Barta's bound for the XY model on a 16-site fragment of the kagome lattice

For 16 spins 1/2, H = Σ (−SᵢˣSⱼˣ − SᵢʸSⱼʸ) over 22 bonds: 1–2, 1–4, 2–4, 3–5, 4–6, 4–7, 5–6, 5–8, 6–7, 6–8, 7–9, 8–10, 8–11, 9–12, 10–11, 10–13, 11–12, 11–14, 12–14, 14–15, 14–16, 15–16. Bound the lowest energy E with total Sᶻ = 0, and the step from E to the lowest energy with Sᶻ = 1.

Bounds are rounded outwards (lower ones down, upper ones up) unless marked “about”, and the stars' minima are rounded down. Errors and the step's range come from the printed bounds.

Every exchange element is −1/2, though the graph has odd loops, so E ≥ min Hψ/ψ for any ψ > 0 on the 12,870 configurations with 8 spins down. If a counts antiparallel bonds, ψ = 1 has Hψ/ψ = −0.5a. As a is at most 16 and averages 22×2×8×8/(16×15) = 176/15, −8 ≤ E ≤ −5.866.

Take ψ = tᵃ with t = 1.12. Exchanging an antiparallel bond's spins adds −½t^(the change in a) to the diagonal energy. The worst configuration at each a:
a | configurations | down spins of the worst | Hψ/ψ
16 | 314 | {1,3,6,7,10,11,12,15} | −½(6 + 6t⁻¹ + 4t⁻²) ≥ −7.273
15 | 992 | {1,4,5,8,9,12,13,15} | −½(3t + 6 + 3t⁻¹ + 3t⁻²) ≥ −7.216
14 | 1556 | {1,3,4,8,9,10,11,15} | −½(3t² + 2t + 5 + 3t⁻¹ + t⁻²) ≥ −7.240
13 | 2132 | {1,3,7…11,15} | −½(3t² + 5t + 5) ≥ −7.182
12 | 2308 | {3,4,6,7,11,12,13,14} | −½(6t² + 4t + 2) ≥ −7.004
11 | 1964 | {1,3,4,6,7,11,12,14} | −½(t³ + 5t² + 3t + 2) ≥ −6.519
10 | 1540 | {1,4,5,6,8,11,12,14} | −½(4t³ + 3t² + t + 2) ≥ −6.252
9 | 1104 | {1,2,3,8…12} | −½(2t⁴ + 2t³ + 3t² + t + 1) ≥ −5.921
8 | 516 | {1,3,5,8…12} | −½(2t⁴ + 3t³ + 2t² + 1) ≥ −5.436
7 | 240 | {1,2,8…13} | −½(2t⁴ + 3t³ + 2t²) ≥ −4.936
6 | 152 | {5…12} | −½(2t⁴ + 2t³ + 2t²) ≥ −4.233
5 | 44 | {3,5…10,13} | −½(2t⁴ + 3t³) ≥ −3.681
4 | 4 | {1,2,4…9} | −½(t⁴ + 2t³ + t²) ≥ −2.819
3 | 4 | {1…8} | −½(t⁴ + 2t³) ≥ −2.192
So E ≥ −7.273. Raising t worsens the row a = 14, and lowering it a = 16. Numerically, those values of a hold 23% and 14% of the true state's weight.

For comparison, a star of d bonds with Sᶻ = m has its lowest level at −Δ/4 − ½√((d+1)²/4 + (Δ² − 1)m²) if |m| ≤ (d − 1)/2, where Δ = 0 is the zz coupling. Its polarized states, at Δd/4, lie higher. H is half the sum of the stars of 1, 2, 3 and 4 bonds around every site, with the minima −2/4, −½√(1.5² − 1×0.5²), −4/4 and −½√(2.5² − 1×0.5²), so E ≥ ½(−2×0.5 − 5×0.708 − 4×1 − 5×1.225) = −7.3325.

The eigenvector certifies −6.54684 ≤ E ≤ −6.54683. Barta's and Rayleigh's bounds, each optimized, with parameters counted after symmetry and errors relative to that upper end:
  tᵃ (1 parameter): −7.251 (11%) and −6.391 (2.4%)
  a factor per bond (10 parameters, 0.1 s): −6.994 (6.8%) and −6.485 (0.94%)
  + pairs at distance 2 (24 parameters, 0.2 s): −6.722 (2.7%) and −6.5382 (0.13%)
  + all pairs (42 parameters, 0.6 s): −6.606 (0.90%) and −6.54623 (0.0092%)
Rayleigh's best t is about 1.266, and at its unrounded value Barta's bound is about −8.3.

With 7 spins down, such functions give [−6.535, −6.45566]. So by them alone the step lies between −6.535 + 6.54623 = 0.01123 and −6.45566 + 6.606 = 0.15034. That sector's eigenvector certifies [−6.45663, −6.45662], and the two eigenvectors narrow the difference to [0.0902, 0.09022].